A two-electron InAs quantum dot in a magnetic field

Two electrons move in a continuous plane with ħω₀ = 0.5 meV of parabolic confinement and a perpendicular field of 0.03 T. InAs is modelled by one band with m* = 0.023, dielectric constant 15.2 and |g*| = 15, taking 1 hartree = 27211.4 meV and μ_B = 0.057884 meV/T as exact. Is the ground state a singlet or a triplet?

Bounds on ε, on energies and on the fields at which levels change order are rounded outwards (lower ones down, upper ones up). Percentages come from the printed bounds.

In meV, ½ħω_c = 0.057884 × 0.03/0.023 = 0.0755009, ħω = √(0.5² + 0.0755009²) = 0.505668, and the effective hartree is 27211.4 × 0.023/15.2² = 2.70889. So the relative motion is p² + r²/4 + λ/r with λ = √(2.70889/0.505668) = 2.31453. If λ/r raises its lowest level of angular momentum m by ε, the energy is 0.505668(2 + m + ε) − 0.0755009m, less 15 × 0.057884 × 0.03 = 0.026048 for the triplets of odd m. Only m ≥ 0 can win.

In the free state, Bazley gives ε ≥ min(λ/⟨r⟩, 2), and first order ε ≤ λ⟨r⟩/(2m + 1). The tangent 1/r ≥ 3/2a − r²/2a³ leaves an oscillator.
m | ⟨r⟩ | Bazley | a | tangent | first order
0 | √(π/2) | 1.846 | 1.9 | 1.8273 + 1(√0.3251 − 1), so 1.397 | 2.901
1 | (3/2)√(π/2) | 1.231 | 2.3 | 1.5095 + 2(√0.6195 − 1), so 1.083 | 1.451
2 | (15/8)√(π/2) | 0.984 | 2.6 | 1.3353 + 3(√0.7366 − 1), so 0.910 | 1.088

Now let f be that state times n powers of r. Rayleigh–Ritz gives upper bounds, and the inner projection λ/r ≥ λ|g⟩⟨g|r|g⟩⁻¹⟨g|, on the functions g = (free Hamiltonian − energy)f, gives lower ones.
m | at λ = 0 | simple bounds | n = 8
0 | 1.011 | [1.944, 2.479] | [1.98130, 1.98131]
1 | 1.415 | [2.037, 2.150] | [2.07509, 2.07510]
2 | 1.872 | [2.369, 2.422] | [2.39423, 2.39424]
The tangent at a = 3 puts m = 3 above 2.679 even with the Zeeman term, and rises by about 0.38 for each further m. So the ground state is the m = 0 singlet, with the m = 1 triplet 0.09378 to 0.09380 meV higher. Of the listed m, the simple bounds would leave m = 0 and 1 open.

The first five m have these energies at other fields, where a higher m may lie lower.
B (T) | ħω | λ | m = 0 | m = 1 | m = 2 | m = 3 | m = 4
0 | √(0.25 + 0²) = 0.5000 | 2.328 | [1.963, 1.964] | [2.155, 2.156] | [2.519, 2.520] | [2.941, 2.942] | [3.390, 3.391]
0.0075 | √(0.25 + 0.01888²) = 0.5004 | 2.327 | [1.964, 1.965] | [2.131, 2.132] | [2.483, 2.484] | [2.880, 2.881] | [3.317, 3.318]
0.015 | √(0.25 + 0.03775²) = 0.5014 | 2.324 | [1.967, 1.968] | [2.110, 2.111] | [2.450, 2.451] | [2.823, 2.824] | [3.248, 3.249]
0.045 | √(0.25 + 0.1133²) = 0.5127 | 2.299 | [2.003, 2.004] | [2.050, 2.051] | [2.350, 2.351] | [2.631, 2.632] | [3.018, 3.019]
0.06 | √(0.25 + 0.1510²) = 0.5223 | 2.277 | [2.034, 2.035] | [2.035, 2.036] | [2.318, 2.319] | [2.558, 2.559] | [2.928, 2.929]
0.09 | √(0.25 + 0.22650²) = 0.54891 | 2.221 | [2.119, 2.120] | [2.031, 2.032] | [2.288, 2.289] | [2.450, 2.451] | [2.796, 2.797]

These selected pairs of levels provably change order:
m | n | between (T) | width/upper end | time
0 and 1 | 2 | 0.0560 and 0.0615 | 8.9% | 0.28 s
0 and 1 | 3 | 0.06021 and 0.06022 | 0.017% | 0.26 s
1 and 3 | 8 | 0.29668 and 0.29669 | 0.0034% | 0.26 s